Bose–Hubbard model on the square bilayer at filling 1

Each site of the infinite square bilayer (one layer directly above the other) holds any number of bosons, n = b†b. A site has 4 in-plane bonds and 1 interlayer bond.
H = −Σ_in-plane K_ij − ½ Σ_interlayer K_ij + Σ u_i, with K_ij = b_i†b_j + h.c. and u = 5n(n − 1).
Bound e, the lowest energy per site at mean density ⟨n⟩ = 1.

Bounds and percentage ranges are rounded outwards (lower ends down, upper ends up). Gaps and other percentages come from the printed numbers.

Anderson's bound writes H as a sum of overlapping cluster Hamiltonians h, each at least its lowest level. Single bonds need no chemical potential here. Each h conserves N = Σ n, so small N can be diagonalized (levels at or near the minimum are rounded down, to certified floors). For the tail of large N, h is bounded by a sum of one-site floors, since ±K_ij ≤ n_i + n_j.
An in-plane bond has h = −K₁₂ + (2/9)(u₁ + u₂). On |1, 1⟩, |2, 0⟩ (symmetrized) it is [0, −2; −2, 20/9]. For N = 0…2 the lowest levels are 0, −1, −1.1769. For whole n the floor is (10/9)n² − (19/9)n ≥ n − 2 on each end, so h ≥ N − 4, which is at least −1 from N = 3 on.
An interlayer bond has 1/2 times the h of an in-plane bond.
So e ≥ 2 × (−1.1769) + 1/2 × (−0.5885) ≥ −2.649.

For the star of bonds around a site, let h be 0.58u − 1.47n at the centre, plus the mean of 0.38u − 0.37n − 2K over its 4 in-plane neighbours, plus 0.04u + 0.04n − 0.25K for its interlayer neighbour. For N = 0…9 the lowest levels are 0, −2.019, −2.719, −3.195, −3.497, −3.643, −3.647, −3.488, −3.174, −2.712, and none is below −2.104 from there to N = 12. For whole n the floor is 2.9n² − 6.62n ≥ n − 4.72 on the centre, 0.475n² − 1.0675n ≥ n − 2.235 on each of 4 tips and 0.2n² − 0.41n ≥ n − 2.44 on one tip, so h ≥ N − 16.1, which is at least −3.1 from N = 13 on. The stars add up to H with u replaced by u − 1.8n, so e ≥ 1.8 − 3.647 ≥ −1.847.

Trial states bound e from above. The best Gutzwiller product of one-site states that was found has probabilities P(0), P(1), … ≈ 0.184, 0.641, 0.166, 0.009, <0.001, … with |⟨b⟩| = 0.87. From its unrounded amplitudes, on-site energy 1.94 and hopping −3.439 give e ≤ −1.499. Products of clusters of 2 sites, holding 1/4 of the in-plane bonds, give −1.521. Those of 4 sites, holding 1/2 of the in-plane bonds, give −1.546.

In the table, a cluster's bonds first have equal weights within a class, each with its share of its ends. Then each u, n and bond gets its own weight. The chemical potential is optimized for every entry. Sectors up to the listed N are certified one by one, on symmetric states, which hold the lowest level by Perron–Frobenius. Gaps from the reweighted bounds to −1.546 are relative to T = 3.44, the size of the hopping energy in the cluster product.
clusters | sites | N ≤ | states in the largest sector | e ≥ (equal) | e ≥ (reweighted) | gap | seconds
bonds | 2, 2 | 24 | 13 | −2.648 | −2.648 | 32% | 0.2
4-rings | 4, 4 | 8 | 45 | −2.103 | −2.075 | 15% | 0.2
stars | 6 | 13 | 797 | −1.862 | −1.847 | 8.8% | 1

Once averaged over the lattice's symmetries, a state has the same ⟨n⟩, ⟨u⟩ and ⟨K⟩ throughout each class, and reweighting exploits that. The optimum of the equally weighted stars has these uncertified averages:
part | averages | its best share of the class's u or K
α: 1 site of degree 5 | ⟨n⟩ = 1.00, ⟨u⟩ = 1.84 | 0.59
β: 4 sites of degree 1 | ⟨n⟩ = 1.00, ⟨u⟩ = 1.56 | 0.38
γ: 1 site of degree 1 | ⟨n⟩ = 0.99, ⟨u⟩ = 1.32 | 0.03
4 in-plane bonds α–β | ⟨K⟩ = 1.59 | 1.00
1 interlayer bond α–γ | ⟨K⟩ = 1.47 | 1.00
After reweighting, ⟨u⟩ = 1.72 on sites, ⟨K⟩ = 1.59 on in-plane bonds and ⟨K⟩ = 1.54 on interlayer bonds. Leaving the weights of n or of u unoptimized gives −1.851 or −1.862. With all weights free, also making equivalent sites agree on every P(n) up to n = 4 adds nothing visible. At the reweighted optimum (−1.847) the 6-site cluster has N = 6, and P(n) ≈ 0.165, 0.675, 0.154, 0.006, <0.001, … on a site of degree 5, against 0.181, 0.647, 0.164, 0.008, <0.001, … in the cluster product. Thus −1.847 ≤ e ≤ −1.546, and the Gutzwiller bound is too high by 1.3% to 11% of T.

With the hopping scaled by s, using reweighted stars:
s | e ≥ | Gutzwiller e ≤ | its largest |⟨b⟩|
1/4 | −0.071 (limited by the tail) | 0.000 | 0
1/2 | −0.383 | −0.106 | 0.59
3/4 | −1.015 | −0.697 | 0.80
5/4 | −2.775 | −2.397 | 0.91
3/2 | −3.755 | −3.350 | 0.93
2 | −5.802 | −5.352 | 0.95
As e is concave in s, the true hopping energy at s = 1 is at least (−5.802 + 1.546)/1 = −4.256 and at most (−1.546 + 0.383)/0.5 = −2.326.